Two spin-½ fermions in a double well, in one dimension

Two spin-½ fermions (ħ = m = 1) move in the continuum on the whole line, in the potential v(x) = −5/cosh²(x + 1.25) − 5/cosh²(x − 1.25). They have the softened dipolar repulsion w(r) = 0.5/(r² + 0.5625)^(3/2). E is the lowest singlet, and E′ the lowest triplet.

Bounds, including those on v, orbital energies and Onsager's cost, are rounded outwards (lower ones down, upper ones up). Tabulated gaps come from the printed numbers.

Cutting the line at ±5 with Neumann conditions can only lower E, and v ≥ −0.012 outside. With one or two particles out there, their repulsion dropped and the rest bounded as below, the energy is at least −3.981 − 0.012 = −3.993 or −2 × 0.012 = −0.024. So a lower bound for |x| < 5 holds on the whole line, up to −3.993.

Inside the cuts, orbitals 1 to 3 have energies of at least −3.981, −3.760, −2.112. Dropping w gives E ≥ −2 × 3.981 = −7.962.

Onsager: w is positive definite, so the two particles with countercharges 0.7 and 0.7 at −1.25 and 1.25 have energy ≥ 0, self-terms included. In place of their repulsion, v gains 0.7w(|x + 1.25|) + 0.7w(|x − 1.25|), at a cost of ½(2 + 0.7² + 0.7²)w(0) + 0.49w(2.5) ≤ 1.780. The new levels inside the cuts give E ≥ −2 × 3.406 − 1.780 = −8.592, worse than dropping w.

A preliminary trial state gives E ≤ −7.74. Bazley's inequality w ≥ P[P(w + c)⁻¹P]⁻¹P − c holds for any projection P and shift c > 0. If P keeps the orbital products with energy under the cutoff −7.74 + c, all others stay at or above −7.74, and a finite matrix gives the bound. For the orbitals (1,1) alone, ⟨w⟩ ≈ 0.381 would become 1/2.639 − 0.2 ≈ 0.179 at c = 0.2. The cutoff −7.54 keeps (1,1) and (1,2), where 1/(w + 0.2) ≈ [[2.639, 0], [0, 1.423]]. From unrounded entries and orbital energies, H becomes [[−7.7824, 0], [0, −7.2378]], which gives −7.783. The best trial state's main configurations in the first eight orbitals have these uncertified weights.
orbitals | energy | in that matrix's lowest state | in the best trial state
(1,1) | −2 × 3.981 = −7.962 | 1.0000 | 0.7924
(2,2) | −2 × 3.760 = −7.520 | left out | 0.2052
(1,3) | −3.981 − 2.112 = −6.093 | left out | 0.0018
(3,3) | −2 × 2.112 = −4.224 | left out | 0.0004
all others | – | under 0.0005 | 0.0002

Rayleigh–Ritz with walls at ±5 gives upper bounds, and gaps are relative to w's effect, 0.214.
c | cutoff | Neumann states | lower | upper | gap | time
0.2 | −7.54 | 2 | −7.79 | −7.58 | 98% | 70 ms
3 | −4.74 | 7 | −7.7491 | −7.7459 | 1.5% | 80 ms
5 | −2.74 | 17 | −7.74834 | −7.74751 | 0.39% | 80 ms
10 | 2.26 | 59 | −7.748135 | −7.748035 | 0.047% | 80 ms
30 | 22.26 | 229 | −7.7481062 | −7.7481034 | 0.0013% | 0.17 s
At the fixed cutoff 2.26, c = 0.5 gives −7.749212, c = 5 gives −7.748230, c = 10 gives −7.748135 and c = 11 gives only the omitted states' 2.26 − 11 = −8.74. Altogether −7.7481062 ≤ E ≤ −7.7481034. Even without w, the enclosures of the orbital energies would leave a gap of 9.3×10⁻⁷.

The same method encloses the other state.
state | bound without w (inside the cuts) | main orbitals and weight | lower | upper | minus E
lowest triplet | −7.741 | (1,2), over 99% | −7.6827259 | −7.6827238 | [0.0653775, 0.0653824]

Other repulsions give:
w | E | E′ − E
0.05/(r² + 0.5625)^(3/2) | [−7.92560, −7.92558] | [0.19091, 0.19094]
0.125/(r² + 0.5625)^(3/2) | [−7.88023, −7.88022] | [0.15448, 0.15450]
0.25/(r² + 0.5625)^(3/2) | [−7.82270, −7.82269] | [0.11157, 0.11159]
0.75/(r² + 0.5625)^(3/2) | [−7.69828, −7.69826] | [0.04289, 0.04292]